A Delsarte–Yudin test of the axes through an eigenspace embedding of the Brouwer–Haemers graph as a ground state of 1/r² on ℝP⁵⁹

N = 81 undirected axes in ℝ⁶⁰ act as classical particles. Two at an angle θ have the distance r = sin θ. The energy E sums 1/r² over all 3240 pairs, and E₀ is its minimum. The candidate is the axes through the vertices of the Brouwer–Haemers graph, which is distance-regular with intersection array {20, 18; 1, 6}, projected on the eigenspace 2 of its adjacency matrix and normalized.

Bounds are rounded outwards (lower ones down, upper ones up). Unlike other decimals, differences from a bound (also as percentages) use its printed value.

A vertex has 20, 60 others at graph distances 1, 2. The eigenvalue equation for the inner products t_i at distance i reads 20t₁ = 2, 1 + t₁ + 18t₂ = 2t₁, so they are 1/10, −1/20. Their squares sum to 27/20 over all vertices, which confirms the dimension 81/(27/20) = 60. For axes these inner products are squared.

With t = cos²θ, a pair has f(t) = 1/(1 − t). The zonal polynomials of ℝP⁵⁹ are P₁ = (60t − 1)/59, P₂ = (3968t² − 372t + 3)/3599, P₃ = (95744t³ − 21120t² + 960t − 5)/75579, … Decimals are calculated from unrounded values, and then rounded.
t | partners n | f | P₁ | P₂ | P₃
1/400 | 60 | 400/399 | −17/1180 | 5237/8997500 | −3.6128×10⁻⁵
1/100 | 20 | 100/99 | −2/295 | −202/2249375 | 3.4186×10⁻⁵
So E/N = ½ Σ n f = 529000/13167. The candidate's structure factors S_k = 1 + Σ n P_k are S₁ = 0, S₂ = 464778/449875, S₃ = 0.99852, so it's a 1-design. Any configuration's S_k are sums of squares, and for h = Σ c_k P_k,
2E/N = 81c₀ − h(1) + Σ n (f − h) + Σ_(k≥1) c_k S_k.
A bound needs h ≤ f and c₁, c₂, … ≥ 0.

Interpolating f at its own 1/400, 1/400, 1/100, 1/100 gives Newton coefficients 400/399, 160000/159201, 1.01517052, 1.02542477, and h = 1.01753756 + 1.08624422 P₁ + 1.11197652 P₂ + 0.809456241 P₃. It proves E₀/N ≥ 39.1976, and misses the candidate by (c₂S₂ + c₃S₃)/2 ≈ 0.979.

With S₁ = 0 the 80 partners have the mean t = 7/1600, so Jensen's inequality suggests a tangent nearby. At t = 1/200, f = 200/199 and f′ = 40000/39601, so the tangent is h = 120800/118803 + (118000/118803) P₁. The slack f − h = (40000/39601)(t − 1/200)²/(1 − t) is nonnegative on [0, 1). Hence E₀/N ≥ (81c₀ − h(1))/2 = (81 × 120800/118803 − 400/199)/2, and
40.175753 ≤ E₀/N ≤ 40.176199.

These bounds differ by 0.000446, which is 0.085% of the 0.526 saved over random positions. Of the slack, 42.7% comes from t = 1/400 and 57.3% from t = 1/100.